Entropy of a five-state model with exclusions on the square lattice

Each site of the infinite square lattice is in one of the states a, b, c, d, e. Nearest neighbours may not form the pairs bd, be, cc, cd, ce, dd or ee, in either order. All allowed configurations have weight 1. Bound κ = lim Z^(1/N), where Z sums these weights on a rectangle of N sites with free boundaries. The entropy per site is ln κ.

Bounds are rounded outwards (lower ones down, upper ones up), and the gaps between them come from the printed numbers.

Let λₙ and μₙ be the growth factors of Z per row on an open strip and on a cylinder, with rows of n sites. Building Z column by column instead uses a matrix S that is symmetric, because the weights are mirror symmetric. Rayleigh's principle for S, with half of a strip as trial vector, gives κ^(n−m) ≥ λₙ/λₘ for odd m < n, and tr Sⁿ gives κⁿ ≤ μₙ for even n (Calkin–Wilf).

Each growth factor is the top eigenvalue of a transfer matrix T. Rows equivalent under spatial symmetry or exchanging d with e form one class. Entry (i, j) sums the weights of all rows of class j that can follow one of class i. Rows that are forbidden, or that nothing can follow, are left out.

Strip of 1, on a, b, c, d: T = [1 1 1 2; 1 1 1 0; 1 1 0 0; 1 0 0 1] has the characteristic factor x³ − 4x² + 2x + 2, so λ₁ ≈ 3.1701.
Strip of 2, on aa, ab, ac, ad, bb, bc, de: T = [1 2 2 4 1 2 2; 1 2 2 2 1 2 0; 1 2 1 2 1 1 0; 1 1 1 3 0 0 1; 1 2 2 0 1 2 0; 1 2 1 0 1 1 0; 1 0 0 2 0 0 1] maps (54, 44, 36, 28, 37, 29, 15) to (451, 365, 300, 233, 309, 244, 125), so 365/44 ≤ λ₂ ≤ 244/29. Numerically, λ₂ ≈ 8.3353. Closing it changes nothing, so μ₂ = λ₂.
Cylinder of 3, on aaa, aab, aac, aad, abb, abc, ade, bbb, bbc: T = [1 3 3 6 3 6 6 1 3; 1 3 3 4 3 6 2 1 3; 1 3 2 4 3 4 2 1 2; 1 2 2 5 1 2 4 0 0; 1 3 3 2 3 6 0 1 3; 1 3 2 2 3 4 0 1 2; 1 1 1 4 0 0 3 0 0; 1 3 3 0 3 6 0 1 3; 1 3 2 0 3 4 0 1 2] maps (21, 19, 16, 11, 17, 14, 6, 16, 13) to (418, 372, 315, 215, 338, 281, 118, 316, 259), so 215/11 ≤ μ₃ ≤ 281/14. Numerically, μ₃ ≈ 19.793.

Each eigenvalue lies between a Rayleigh quotient and the largest ratio (Tv)ᵢ/vᵢ of a positive vector (Collatz–Wielandt), and what follows uses those enclosures unrounded, or the exact values. The table takes the best m, and gives the least gap so far in ln κ over the entropy, Δ ≈ 0.997 per site. The time at n = 5 includes finding μ₅.
n | m | κ ≥ | κ ≤ | gap/Δ | time
2 | 1 | 2.6293 | 2.8872 | 9.4% | <0.01 s
3 | 1 | 2.6650 | – | 8.0% | <0.01 s
4 | 3 | 2.7035 | 2.7169 | 0.50% | 0.01 s
5 | 3 | 2.7052 | – | 0.43% | 0.05 s
6 | 5 | 2.7081 | 2.7096 | 0.056% | 0.4 s
7 | 5 | 2.7083 | – | 0.048% | 0.4 s
8 | 7 | 2.708759 | 2.708945 | 0.0069% | 14 s

Parity matters here: μ₃^(1/3) = 2.7050 is below κ. The trial vector may also weight the states a, b, c, d, e along each side of the strip: (8, 7, 6, 4, 4) lifts √(λ₃/λ₁) from 2.66506 to 2.70834, and (5, 5, 4, 3, 3) lifts √(λ₅/λ₃) from 2.705290 to 2.708857.

Altogether 2.708857 ≤ κ ≤ 2.708945, so 0.996526 ≤ ln κ ≤ 0.996560. With activities exp(∓0.02) for state a, μ₈ gives κ ≤ 2.683280 and κ ≤ 2.735165. By convexity, with κ ≥ 2.708857, its share ρ of the sites obeys 0.4743 ≤ ρ ≤ 0.4833.